Bounds on the spread of a 4a₁′ hole in ScH₃

ScH₃ is trigonal planar, in the yz plane with one bond along z. It has Sc–H = 1.81 Å. Ĥ is the Coulomb Hamiltonian of 6 electrons (18 more are frozen) in 9 orbitals: 4a₁′² 3e′⁴ of Hartree–Fock (RHF) in def2-TZVP, and the 6 virtual combinations closest to the MINAO space. Its rounded integrals define a finite-basis problem, not the continuum one. Energies are in eV, with totals counted from E(RHF) = −761.447 Eh. The Fock levels are 4a₁′ −11.97 (62% on H), 3e′ −10.75 (82% on H), 5a₁′ 1.43 (99% on Sc), 1e″ 2.84 (100% on Sc), 4e′ 4.63 (83% on Sc) and 6a₁′ 8.65 (65% on Sc). Percentages are uncertified weights of orbitals on sets of like atoms and, below, of vectors in excitations i → a of the RHF determinant (only the largest are listed).

ψ is the lowest of 690 ¹A₁ states (in C₂v). An electron is suddenly removed from 4a₁′. Bound the probability F(t) that the ion is left less than t above ψ, from k Lanczos steps on the normalized hole state. Their diagonal and off-diagonal elements a_k and b_k are fixed by its first 2k energy moments (ψ comes from an untimed, verified diagonalization). Bounds are rounded outwards. Widths are taken from the printed bounds; other table entries, intermediate steps and diagnostics use unrounded values.

The 4a₁′ spin orbital has occupation 0.9953, and its hole spreads over 499 ²A₁ states with mean a₁ = 11.937, against Koopmans' 11.97. The variance, b₁² = 3.404², is 37% 3e′² → 6a₁′, 34% 4a₁′ 3e′ → 4e′ and 16% 3e′² → 4e′. By Cantelli, F(8) ≤ 3.404²/(3.404² + 3.937²) ≈ 0.428 and F(20) ≥ 8.063²/(3.404² + 8.063²) ≈ 0.848.

With a₂ = 24.139 and b₂ = 6.350, the orthonormal polynomials at t = 14 are p₁ = 2.063/3.404 = 0.6061 and p₂ = (−10.139×0.6061 − 3.404)/6.350 = −1.5038. So a line at 14 can hold at most 1/(1 + 0.6061² + 1.5038²) ≈ 0.276. It does so when the Lanczos matrix is extended to 3×3 with the diagonal element 14 − 6.350×0.6061/(−1.5038) ≈ 16.6, which gives the rounded weights 0.6920 at 10.3, 0.2756 at 14 and 0.0324 at 28.3. By the Chebyshev–Markov–Stieltjes inequalities, its weight below t, without and with that line, encloses the true one: F(14) is in [0.691, 0.968]. No gap is needed.

The chain goes on with (a, b) = (28.3, 7.6), (32.2, 8.7), …, and 32 steps take 4 ms. The table bounds F(t), and its last row the most that any cell of a fine partition of the energy axis can hold:
t | k = 1 | k = 2 | k = 4 | k = 8 | k = 16 | k = 32
8 | [0, 0.428] | [0, 0.124] | [0, 0.005] | [0, 0.001] | [0, 0.001] | [0, 0.001]
10 | [0, 0.756] | [0, 0.539] | [0, 0.096] | [0, 0.003] | [0, 0.001] | [0, 0.001]
11 | [0, 0.930] | [0, 0.929] | [0.108, 0.900] | [0.752, 0.884] | [0.880, 0.881] | [0.880, 0.881]
12 | [0, 1] | [0.207, 0.961] | [0.780, 0.904] | [0.876, 0.885] | [0.880, 0.881] | [0.880, 0.881]
13 | [0.088, 1] | [0.524, 0.965] | [0.847, 0.907] | [0.879, 0.887] | [0.880, 0.881] | [0.880, 0.881]
14 | [0.268, 1] | [0.691, 0.968] | [0.866, 0.913] | [0.880, 0.892] | [0.880, 0.887] | [0.883, 0.884]
16 | [0.587, 1] | [0.824, 0.974] | [0.878, 0.932] | [0.882, 0.918] | [0.891, 0.896] | [0.892, 0.893]
20 | [0.848, 1] | [0.897, 0.990] | [0.907, 0.985] | [0.928, 0.976] | [0.948, 0.967] | [0.955, 0.963]
any one line | ≤ 1 | ≤ 0.95 | ≤ 0.90 | ≤ 0.89 | ≤ 0.89 | ≤ 0.89

Diagonalization (uncertified) finds the main lines 0.88 at 10.83 (84% 4a₁′ hole), 0.025 at 17.76 (23% 4a₁′ 3e′ → 4e′), 0.017 at 18.13 (27% 4a₁′ 3e′ → 4e′) and 0.016 at 24.75 (65% 4a₁′ 3e′ → 4e′). By k = 32, at least 11% of the 4a₁′ hole is provably outside its strongest line.

For each hole, the same bounds on F at a window's two ends bound the weight in it:
hole | occupation | a₁ | b₁ | k | heaviest Ritz line | window | weight in it
4a₁′ | 0.995 | 11.94 | 3.40 | 32 | 0.881 at 10.83 | 9 to 13 | [0.880, 0.881]
3e′ | 0.991 | 10.82 | 3.39 | 32 | 0.897 at 9.83 | 8 to 12 | [0.896, 0.897]